Inner projections for two particles in a two-dimensional trap, with softened dipolar repulsion

Two particles in ℝ² have H = ½(p₁² + p₂² + r₁² + r₂²) + V in oscillator units, with V = 50/(8 + r³) at distance r. E is the second level with relative angular momentum 5 (as for polarized fermions) and an unexcited centre of mass.

Bounds are rounded outwards (lower ones down, upper ones up). Gaps come from the printed numbers.

Write the state as f(r) times the free r⁵ exp(−r²/4). On f, H = 7 + K + V, and means ⟨…⟩ have the weight r¹¹ exp(−r²/2). Here Krᵏ = k rᵏ − k(k + 10) rᵏ⁻², so Kr² = −24 + 2r² and Kr³ = −39r + 3r³. Its levels are 0, 2, 4, 6, … ⟨Krᵏ⟩ = 0 and ⟨r⟩ = μ = (693/256)√(π/2) ≈ 3.392761 give ⟨r²⟩ = 12, ⟨r³⟩ = 13μ, ⟨r⁴⟩ = 168, ⟨r⁵⟩ = 195μ, ⟨r⁶⟩ = 2688, ⟨r⁷⟩ = 3315μ, ⟨r⁸⟩ = 48384 and ⟨r⁹⟩ = 62985μ.

Schwarz's inequality gives V ≥ |g⟩⟨g|/⟨g²/V⟩ for any g. Choosing g = (K − ε)f makes this weaker repulsion solvable: it lifts as many of K's levels above ε as the quadratic form G = ⟨fg⟩ + ⟨g²/V⟩ has negative directions. Try f = 1 − (1/12)r², with Kf = 2 − (1/6)r² and 1/V = (8 + r³)/50:
⟨f²⟩ = ⟨1 − (1/6)r² + (1/144)r⁴⟩ = 1 − 2 + 7/6 = 1/6
⟨(8 + r³)f²⟩ = ⟨8 − (4/3)r² + r³ + (1/18)r⁴ − (1/6)r⁵ + (1/144)r⁷⟩ = 4/3 + (169/48)μ.
So G ≈ 0.26557(ε − 2)² − 0.16667(ε − 2), negative from 2.000 to 2.628. Hence E − 7 ≥ 2.627.

At ε = 3.07, one of two levels must be lifted:
f = 1 + 0.594r² − 0.174r³
g = −17.326 + 6.786r − 0.63558r² + 0.01218r³
⟨fg⟩ ≈ −3.67810
⟨g²/V⟩ ≈ 3.67528.
G ≈ −0.00282 < 0, so E − 7 ≥ 3.07. Bazley's projection on 2, 3, 4, 8 and 16 of K's eigenfunctions gives 2.853, 3.051, 3.0691, 3.071168 and 3.07118692.

Building f from the first n of 1, r², r³, …, with Rayleigh–Ritz in the same, encloses E − 7. Gaps are relative to V's shift of this level, about 1.07.
n | lower | upper | gap | time
3 | 3.07075 | 3.07130 | 0.051% | 10 ms
4 | 3.07082 | 3.07130 | 0.045% | 10 ms
6 | 3.071151 | 3.071191 | 0.0037% | 20 ms
8 | 3.07118681 | 3.07118718 | 3.5×10⁻⁵% | 30 ms
12 | 3.0711871301 | 3.0711871330 | 2.7×10⁻⁷% | 70 ms
So 10.0711871301 ≤ E ≤ 10.0711871330.